A two-dimensional exciton on an ionized donor in a trap: a moment bootstrap for the energy, and which identities to add

Particles 1 and 2 move in the xy plane with masses 1 and 4 and charges −1 and 1, around a fixed particle 3 of charge 1. The distances of 1 and 2 from 3 are a and b, and from each other u. Throughout, ∇² stands for Σ∇ᵢ²/mᵢ and ∇f·∇g for Σ∇ᵢf·∇ᵢg/mᵢ, summed over the moving particles. Harmonic traps of frequencies 3 and 8 pull 1 and 2 towards 3. E is the ground-state energy. In units with ħ = 1, in which the Coulomb energy of unit charges at unit distance is 1,
  H = −∇²/2 + V, with V = −1/a + 1/b − 1/u + 9a²/2 + 128b².
A large variational calculation gives E ≈ 10.28379 (computed). The task is to prove a lower bound without a basis set.

The configurations are |a − b| ≤ u ≤ a + b. The cosines of the triangle's angles at 1, 2 and 3 are c₁ = (a² + u² − b²)/(2au), c₂ = (b² + u² − a²)/(2bu) and c = (a² + b² − u²)/(2ab). The lowest state is unique and has no nodes, so it is a function of a, b and u. With Δ = ∇²,
  |∇a|² = 1, |∇b|² = 1/4, |∇u|² = 5/4, ∇a·∇b = 0, ∇a·∇u = c₁, ∇b·∇u = c₂/4, Δa = 1/a, Δb = 1/(4b), Δu = 5/(4u).

Let ψ be the lowest state, ⟨X⟩ the mean of X with weight |ψ|², and g = ∇ ln ψ. For any function f, ⟨f(H − E)⟩ = 0, which after integrating by parts reads
  ⟨f|g|²/2 + f(V − E) − Δf/4⟩ = 0.
For any vector field Y, integrating by parts gives
  ⟨Y·g + div Y/2⟩ = 0,
where div(h∇v) = ∇h·∇v + hΔv. Here Y and ∇f must stay bounded near the charges, have no jumps, and grow at most like a power, so that no boundary term is left. The bootstrap keeps a few of these identities, forgets that they come from a wave function, and allows any probability distribution of the configuration and of g that satisfies them. The bound is the lowest energy of any allowed distribution. An identity that this distribution already satisfies can't improve it alone. One that it violates may not either, if other distributions tie with it. To prove a bound, add the identities with multipliers, so that f and Y become sums, and κ multiplies the virial theorem, ⟨|g|²/2 − V′/2⟩ = 0, where V′ is the derivative of V with respect to a dilation, which multiplies each term by its degree in length. Completing the square in g gives
  ⟨f(V − E) − κV′/2 − Δf/4 + div Y/2 − |Y|²/(2(f + κ))⟩ ≤ 0, provided that f ≥ 0 and f + κ ≥ 0.
So if the function in these brackets is nowhere negative with E₀ in place of E, then (E − E₀)⟨f⟩ ≥ 0, and E ≥ E₀. “Proved” means that this was verified rigorously for all configurations by Bernstein subdivision. Proved bounds are rounded down, and the gaps and their percentages come from the bounds and E as printed. Limits are for ε → 0⁺, and a vanishing probability can still add to a mean that is large there. The distributions are rounded, so they meet even the kept identities only to within about 3% of their terms.

Each round scans a list of 28 simple identities for single additions, taking each f with its matching Y. It also looks for groups, by adding all the identities up to some degree and, if they gain, dropping the least useful in turn. It sets aside additions that gain too little, are numerically doubtful, or would bring more than 8 new identities or 20 in all. Of the rest it keeps the one with the largest estimate of ln(old gap/new gap)/(n + 1), even if another has a better bound. Here n is the number of identities added, and the gap is to the computed E. Any other additions shown are picked afterwards, and only if their bounds are worse and don't nearly tie. The tests on the distributions also come afterwards, and play no part in the choice.

Start with (1), (2), (3) and (4):
  (1) f = 1: ⟨|g|²⟩/2 − ⟨1/a⟩ + ⟨1/b⟩ − ⟨1/u⟩ + 9⟨a²⟩/2 + 128⟨b²⟩ − E = 0.
  (2) Y = ∇a: ⟨∇a·g⟩ + ⟨1/a⟩/2 = 0.
  (3) Y = ∇b: ⟨∇b·g⟩ + ⟨1/b⟩/8 = 0.
  (4) Y = ∇u: ⟨∇u·g⟩ + 5⟨1/u⟩/8 = 0.
With f = 1 and Y = 2∇a + ∇b + 1.6∇u, E ≥ 2.9 is proved, which leaves a gap of 7.4 to the computed E.

Round 1. Some of the candidate identities:
  (5) Y = u∇a: ⟨u∇a·g⟩ + ⟨u/a⟩/2 + ⟨c₁⟩/2 = 0.
  (6) Y = b∇b: ⟨b∇b·g⟩ + 1/4 = 0.
  (7) Y = a∇b: ⟨a∇b·g⟩ + ⟨a/b⟩/8 = 0.
Adding identities to those kept so far would give (computed):
  (5): E ≥ 3.2
  (6): E ≥ 7.1
  (7): no gain (meaning under about 1% of what is left to gain)
Keep (6). With f = 1 and Y = 2∇a + (32b − 4)∇b + 1.6∇u, E ≥ 6.9 is proved, which leaves a gap of 3.4.

Round 2. Some of the candidate identities:
  (8) The virial theorem, from ⟨[H, G]⟩ = 0 for the generator G of dilations: ⟨|g|²⟩/2 − ⟨1/a⟩/2 + ⟨1/b⟩/2 − ⟨1/u⟩/2 − 9⟨a²⟩/2 − 128⟨b²⟩ = 0.
  (9) Y = u∇u: ⟨u∇u·g⟩ + 5/4 = 0.
  (10) f = b: ⟨b|g|²⟩/2 − ⟨1/b⟩/16 + 1 − ⟨b/a⟩ − ⟨b/u⟩ + 9⟨a²b⟩/2 + 128⟨b³⟩ − E⟨b⟩ = 0.
  (11) Y = b∇a: ⟨b∇a·g⟩ + ⟨b/a⟩/2 = 0.
  (12) Y = a∇u: ⟨a∇u·g⟩ + 5⟨a/u⟩/8 + ⟨c₁⟩/2 = 0.
  (13) Y = a∇a: ⟨a∇a·g⟩ + 1 = 0.
Adding identities to those kept so far would give (computed):
  (8): no gain
  (9): E ≥ 7.2
  (9), (10), (11), (12) and (13): E ≥ 9.2
Keep (9), (10), (11), (12) and (13). Leaving one of them out would give, for example (computed):
  (9), (10), (11) and (12) alone: E ≥ 9.0
  (9), (10), (11) and (13) alone: E ≥ 8.0
With f = 1 + 1.25b and Y = (2 + 1.4a + 2.6b)∇a + (52b − 5.3)∇b + (1.6 + 2a − 2.3u)∇u, E ≥ 9.2 is proved, which leaves a gap of 1.1.
The allowed distribution with the lowest energy is about this one (computed), which no wave function has:
  probability 0.51 at a = 0.247, b = 0.261, u = 0.31 (75° apart as seen from 3), with g = −2.28∇a − 6.24∇b − ∇u
  probability 0.38 at a = 0.403, b = 0.089, u = 0.314 (in line on the same side of 3), with g = −2.52∇a + 0.6∇b − 1.52∇u
  probability 0.11 at a = 0.043, b = 0.224, u = 0.267 (in line on opposite sides of 3), with g = −2.06∇a − 4.96∇b − 0.84∇u
  probability 3.2ε at a = 0.1, b = 0.1 + ε, u = ε (particles 1 and 2 together), with g = −2.13∇a + 0.089∇b − 1.6∇u
  probability 1.1ε² at a = ε², b = ε + ε², u = ε (both at 3, in line on the same side of 3), with g = −2∇a + 5.3∇b − 1.6∇u
  probability 0.025ε at a = 1, b = 1 + ε, u = ε (particles 1 and 2 together), with g = −2.7∇a − 20.8∇b − 1.6∇u

Round 3. Some of the candidate identities, tested on this distribution with E = 9.2:
  (14) f = u: ⟨u|g|²⟩/2 − 5⟨1/u⟩/16 − 1 − ⟨u/a⟩ + ⟨u/b⟩ + 9⟨a²u⟩/2 + 128⟨b²u⟩ − E⟨u⟩ = 0.
    Here the left side is 2.93 − 2.03 − 1.00 − 1.62 + 2.08 + 0.13 + 1.69 − 2.82 ≈ −0.64.
  (15) Y = u∇b: ⟨u∇b·g⟩ + ⟨u/b⟩/8 + ⟨c₂⟩/8 = 0.
    Here the left side is −0.251 + 0.260 + 0.007 ≈ 0.016.
  (16) f = a: ⟨a|g|²⟩/2 − ⟨1/a⟩/4 − 1 + ⟨a/b⟩ − ⟨a/u⟩ + 9⟨a³⟩/2 + 128⟨ab²⟩ − E⟨a⟩ = 0.
    Here the left side is 2.69 − 1.67 − 1.00 + 2.22 − 1.26 + 0.15 + 1.28 − 2.61 ≈ −0.20.
  (7) as above.
    Here the left side is −0.142 + 0.278 ≈ 0.136.
  (8) as above.
    Here the left side is 9.55 − 3.33 + 3.36 − 3.25 − 0.42 − 5.54 ≈ 0.37.
  (17) Y = b∇u: ⟨b∇u·g⟩ + 5⟨b/u⟩/8 + ⟨c₂⟩/8 = 0.
    Here the left side is −0.737 + 0.609 + 0.007 ≈ −0.121.
Adding identities to those kept so far would give (computed):
  (7), (14), (15) and (16): E ≥ 9.66
  (8): E ≥ 9.25
  (17): E ≥ 9.30
Keep (7), (14), (15) and (16). Leaving one of them out would give, for example (computed):
  (7), (14) and (15) alone: E ≥ 9.39
  (14), (15) and (16) alone: E ≥ 9.29
With f = 1 + 0.5a + b − 0.5u and Y = (2.266 + 1.7a + b)∇a + (−5.8 + 3.3a + 50.7b − 2.3u)∇b + (1.35 + 2.5a − 2.65u)∇u, E ≥ 9.63 is proved, which leaves a gap of 0.65.
One more round was tried, but did not end in a better proved bound.

With 14 identities, the gap is 8.9% of the first one.